Three polarized electrons on a sphere around a monopole

Three polarized electrons move on a continuous sphere of radius R = 8 bohr, pierced evenly by nine flux quanta (all Landau levels, no Zeeman term). In units of R and ħ²/mR², and with kinetic momenta π, H = Σ½πᵢ² + ΣV over three pairs, with V = 8/r along the chord r. E is the lowest level with L = 3/2.

Bounds are rounded outwards (lower ones down, upper ones up). Gaps come from the printed numbers.

Shells l = 9/2, 11/2, 13/2, 15/2, … have energies 2.25, 7.75, 14.25, 21.75, … This symmetry first occurs in the configuration (9/2)³, and has 1, 2, 2, 2, 1, 4, 2, … multiplets at kinetic energies 6.75, 12.25, 17.75, 18.75, 23.25, 24.25, 26.25, … So r ≤ 2 gives E ≥ 6.75 + 3 × 4 = 18.75.

In Legendre polynomials 1/r = ΣPₖ and r = 4/3 − (4/5)P₁ − (4/21)P₂ − (4/45)P₃ − (4/77)P₄ − … By exchange symmetry and angular momentum J, that state and the first of some other symmetries have these numbers of pairs.
pair | J | ⟨1/r⟩ = ⟨P₀⟩ + ⟨P₁⟩ + … | ⟨r⟩ | L = 3/2 | L = 5/2 | L = 7/2 | L = 11/2
(9/2)², antisymmetric | 2 | 1 − 87/121 + 43/121 − 161/1573 + 3/1573 + … = 1932/3553 | 1.84954 | 0 | 5/6 | 52/33 | 17/33
(9/2)², antisymmetric | 4 | 1 − 59/121 + 1/121 + 2429/20449 − 1051/20449 + … ≈ 0.592322 | 1.71384 | 24/11 | 13/22 | 60/143 | 170/143
(9/2)², antisymmetric | 6 | 1 − 15/121 − 32/121 + 1120/20449 + 984/20449 + … ≈ 0.704361 | 1.47580 | 9/11 | 52/33 | 1/165 | 56/165
(9/2)², antisymmetric | 8 | 1 + 45/121 − 12/121 − 2940/20449 − 1116/20449 + … ≈ 1.06345 | 1.07068 | 0 | 0 | 714/715 | 684/715
For L = 3/2, first order is 6.75 + 8 × (1.29234 + 0.57630), so E ≤ 21.700. Bazley's V ≥ Π(ΠV⁻¹Π)⁻¹Π, with Π projecting on this configuration, puts 1/⟨r⟩ for ⟨1/r⟩, giving 6.75 + 8 × (1.27306 + 0.55440) ≈ 21.370, but the untouched levels start at 12.25, so only that much is proved.

Projecting V + c on all products under a kinetic cut leaves the others above cut − 3c. For example 1/(V + 10.2) ≈ 0.0593 − 0.0170P₁ − 0.00968P₂ − 0.00621P₃ − … Against Rayleigh–Ritz there, relative to the Coulomb shift 14.9:
cut | multiplets | c | lower | upper | gap | time
18.75 | 5 | 0 | 18.750 | 21.614 | 19% | 40 ms
26.25 | 12 | 1.5 | 21.6017 | 21.6046 | 0.019% | 0.11 s
38.25 | 27 | 5.5 | 21.60314 | 21.60380 | 0.0044% | 0.45 s
52.25 | 56 | 10.2 | 21.60346 | 21.60359 | 0.00087% | 2.0 s
At the last cut c = 0 would give 21.60335. Altogether 21.60346 ≤ E ≤ 21.60359. In the trial state's main configurations, the projected (and trial) state has weight 0.989 (0.989) in (9/2)³, 0.007 (0.007) in (9/2)²(11/2) and 0.003 (0.003) in (9/2)(11/2)², and its pairs average P₁ ≈ −0.402 (−0.402), P₂ ≈ −0.075 (−0.075) and P₃ ≈ 0.129 (0.129).

The same method encloses those other symmetries' lowest levels.
symmetry | first in | first order | lowest level | against E
L = 5/2 | (9/2)³ | 6.75 + 8 × (0.45314 + 0.35001 + 1.10990) ≈ 22.054 | [21.90058, 21.90102] | 0.29699 to 0.29756 above
L = 7/2 | (9/2)³ | 6.75 + 8 × (0.85684 + 0.24853 + 0.00427 + 1.06196) ≈ 24.123 | [23.1103, 23.1135] | 1.50671 to 1.51004 above
L = 11/2 | (9/2)³ | 6.75 + 8 × (0.28012 + 0.70416 + 0.23906 + 1.01734) ≈ 24.675 | [23.6054, 23.6085] | 2.00181 to 2.00504 above